Staging in an intercalation compound, with V₄, V₅, V₆, V₇ and μ

Each gallery of an infinite layered host is empty or full, n = 0 or 1, and full galleries must be at least 4 apart. The energy is the sum over i of w = V₄nᵢ₋₄nᵢ + V₅nᵢ₋₅nᵢ + V₆nᵢ₋₆nᵢ + V₇nᵢ₋₇nᵢ − μnᵢ. Bound the least energy per gallery, E₀, over all sequences, for (V₄, V₅, V₆, V₇, μ) = (3, −1, 2, 1, 4), (2, 3, −3, −2, 12) and (2, 3, 1, 3, 2).

A sequence is a walk v → v′ on 14 states, the last seven symbols, and w(x) is the cost of appending x, with × if that is forbidden. For any function u, u(v′) − u(v) telescopes, so E₀ ≥ min [w + u(v′) − u(v)] over all steps. Any cycle's mean cost is an upper bound, and the best u reaches the minimum mean cycle.

For (3, −1, 2, 1, 4), no step is cheaper than appending 1 to 0010000, so E₀ ≥ −1 − 4 = −5. Howard's policy iteration chooses one step p from each state, at first the cheapest. It keeps the best cycle, reroutes the states that miss it, and solves u(v) = w − (cycle mean) + u(v′) along p. The next round takes the steps of least w + u(v′). The table gives each round's p, after rerouting, and its u.

v | w(0) | w(1) | p₁ | u₁ | p₂ | u₂
0000000 | 0 | −4 | 1 | −3 | 1 | −1
0000001 | 0 | × | 0 | 3/4 | 0 | 2
0000010 | 0 | × | 0 | 1/2 | 0 | 1
0000100 | 0 | × | 0 | 1/4 | 0 | 0
0001000 | 0 | −1 | 1 | 0 | 0 | −1
0010000 | 0 | −5 | 1 | −4 | 1 | −2
0010001 | 0 | × | 0 | 3/4 | 0 | 2
0100000 | 0 | −2 | 1 | −1 | 0 | 1
0100001 | 0 | × | 0 | 3/4 | 0 | 2
0100010 | 0 | × | 0 | 1/2 | 0 | 1
1000000 | 0 | −3 | 1 | −2 | 0 | 0
1000001 | 0 | × | 0 | 3/4 | 0 | 2
1000010 | 0 | × | 0 | 1/2 | 0 | 1
1000100 | 0 | × | 0 | 1/4 | 0 | 0

Gaps are relative to the full range of the energy per gallery, from the minimum to the maximum mean cycle, 1.
Round 1: repeating (1000) gives E₀ ≤ −1/4. The worst step, 0001000 → 0010000, gives E₀ ≥ −4, a gap of 375%.
Round 2: repeating (00100) gives E₀ ≤ −1. Take u = u₂. Then no excess Δ = w + u(v′) − u(v) + 1 is negative:

v | u | Δ(0) | Δ(1)
0000000 | −1 | 1 | 0
0000001 | 2 | 0 | ×
0000010 | 1 | 0 | ×
0000100 | 0 | 0 | ×
0001000 | −1 | 0 | 3
0010000 | −2 | 4 | 0
0010001 | 2 | 0 | ×
0100000 | 1 | 0 | 0
0100001 | 2 | 0 | ×
0100010 | 1 | 0 | ×
1000000 | 0 | 0 | 0
1000001 | 2 | 0 | ×
1000010 | 1 | 0 | ×
1000100 | 0 | 0 | ×

Δ vanishes along 0100001 → 1000010 → 0000100 → 0001000 → 0010000 → 0100001, which repeats (00001), which is stage 5, so E₀ = (V₅ − μ)/5 = −1. No other cycle ties. A cheapest fault, …(00001) 000100001 (00001)…, pays 3 on 0001000 → 0010001. Now vary μ alone. As E₀ is concave, certificates at the crossings and limits (not shown) prove the whole table.

a ground state | E₀ | range
(0) | 0 | μ ≤ −1
(00001) | (−1 − μ)/5 | −1 ≤ μ ≤ 19
(0001) | (3 − μ)/4 | μ ≥ 19

For (2, 3, −3, −2, 12), no step is cheaper than appending 1 to 0100000, so E₀ ≥ −3 − 12 = −15.

v | w(0) | w(1) | p₁ | u₁ | p₂ | u₂
0000000 | 0 | −12 | 1 | −2 | 1 | −2
0000001 | 0 | × | 0 | 15/2 | 0 | 15/2
0000010 | 0 | × | 0 | 5 | 0 | 5
0000100 | 0 | × | 0 | 5/2 | 0 | 5/2
0001000 | 0 | −10 | 1 | 0 | 1 | 0
0010000 | 0 | −9 | 1 | 1 | 0 | −5/2
0010001 | 0 | × | 0 | 15/2 | 0 | 15/2
0100000 | 0 | −15 | 1 | −5 | 1 | −5
0100001 | 0 | × | 0 | 15/2 | 0 | 15/2
0100010 | 0 | × | 0 | 5 | 0 | 5
1000000 | 0 | −14 | 1 | −4 | 1 | −4
1000001 | 0 | × | 0 | 15/2 | 0 | 15/2
1000010 | 0 | × | 0 | 5 | 0 | 5
1000100 | 0 | × | 0 | 5/2 | 0 | 5/2

Gaps are relative to the full range, 5/2.
Round 1: repeating (1000) gives E₀ ≤ −5/2. The worst step, 0010000 → 0100000, gives E₀ ≥ −5 − 1 = −6, a gap of 140%.
Round 2: repeating (1000) gives E₀ ≤ −5/2. Take u = u₂. Then no excess Δ = w + u(v′) − u(v) + 5/2 is negative:

v | u | Δ(0) | Δ(1)
0000000 | −2 | 5/2 | 0
0000001 | 15/2 | 0 | ×
0000010 | 5 | 0 | ×
0000100 | 5/2 | 0 | ×
0001000 | 0 | 0 | 0
0010000 | −5/2 | 0 | 7/2
0010001 | 15/2 | 0 | ×
0100000 | −5 | 7/2 | 0
0100001 | 15/2 | 0 | ×
0100010 | 5 | 0 | ×
1000000 | −4 | 9/2 | 0
1000001 | 15/2 | 0 | ×
1000010 | 5 | 0 | ×
1000100 | 5/2 | 0 | ×

Δ vanishes along 0010001 → 0100010 → 1000100 → 0001000 → 0010001, which repeats (0001), which is stage 4, so E₀ = (V₄ − μ)/4 = −5/2. Other cycles, such as (000001), have no excess either. In all, 10 steps on 9 states lie on such cycles. The largest eigenvalue of their adjacency matrix is the root 1.1510 of x⁶ − x² − 1, whose logarithm, 0.141, is the residual entropy per gallery. Now vary μ alone.

a ground state | E₀ | range
(0) | 0 | μ ≤ −3
(000001) | (−3 − μ)/6 | −3 ≤ μ ≤ 12
(0001) | (2 − μ)/4 | μ ≥ 12

For (2, 3, 1, 3, 2), no step is cheaper than appending 1 to 0000000, so E₀ ≥ −2.

v | w(0) | w(1) | p₁ | u₁ | p₂ | u₂
0000000 | 0 | −2 | 1 | −5/3 | 1 | 0
0000001 | 0 | × | 0 | 1/6 | 0 | 7/4
0000010 | 0 | × | 0 | 0 | 0 | 3/2
0000100 | 0 | × | 0 | −1/6 | 0 | 5/4
0001000 | 0 | 0 | 0 | −1/3 | 0 | 1
0010000 | 0 | 1 | 0 | −1/2 | 0 | 3/4
0010001 | 0 | × | 0 | 1/6 | 0 | 7/4
0100000 | 0 | −1 | 1 | −2/3 | 0 | 1/2
0100001 | 0 | × | 0 | 1/6 | 0 | 7/4
0100010 | 0 | × | 0 | 0 | 0 | 3/2
1000000 | 0 | 1 | 0 | −3/2 | 0 | 1/4
1000001 | 0 | × | 0 | 1/6 | 0 | 7/4
1000010 | 0 | × | 0 | 0 | 0 | 3/2
1000100 | 0 | × | 0 | −1/6 | 0 | 5/4

Gaps are relative to the full range, 9/20.
Round 1: repeating (000010) gives E₀ ≤ −1/6. The worst step, 0100000 → 1000000, gives E₀ ≥ −3/2 + 2/3 = −5/6, a gap of 148%.
Round 2: repeating (10000000) gives E₀ ≤ −1/4. Take u = u₂. Then no excess Δ = w + u(v′) − u(v) + 1/4 is negative:

v | u | Δ(0) | Δ(1)
0000000 | 0 | 1/4 | 0
0000001 | 7/4 | 0 | ×
0000010 | 3/2 | 0 | ×
0000100 | 5/4 | 0 | ×
0001000 | 1 | 0 | 1
0010000 | 3/4 | 0 | 9/4
0010001 | 7/4 | 0 | ×
0100000 | 1/2 | 0 | 1/2
0100001 | 7/4 | 0 | ×
0100010 | 3/2 | 0 | ×
1000000 | 1/4 | 0 | 11/4
1000001 | 7/4 | 0 | ×
1000010 | 3/2 | 0 | ×
1000100 | 5/4 | 0 | ×

Δ vanishes along 0000001 → 0000010 → 0000100 → 0001000 → 0010000 → 0100000 → 1000000 → 0000000 → 0000001, which repeats (00000001), which is stage 8, so E₀ = −μ/8 = −1/4. No other cycle ties. A cheapest fault, …(00000001) 000000001 (00000001)…, pays 1/4 on 0000000 → 0000000. Now vary μ alone.

a ground state | E₀ | range
(0) | 0 | μ ≤ 0
(00000001) | −μ/8 | 0 ≤ μ ≤ 4
(0001) | (2 − μ)/4 | μ ≥ 4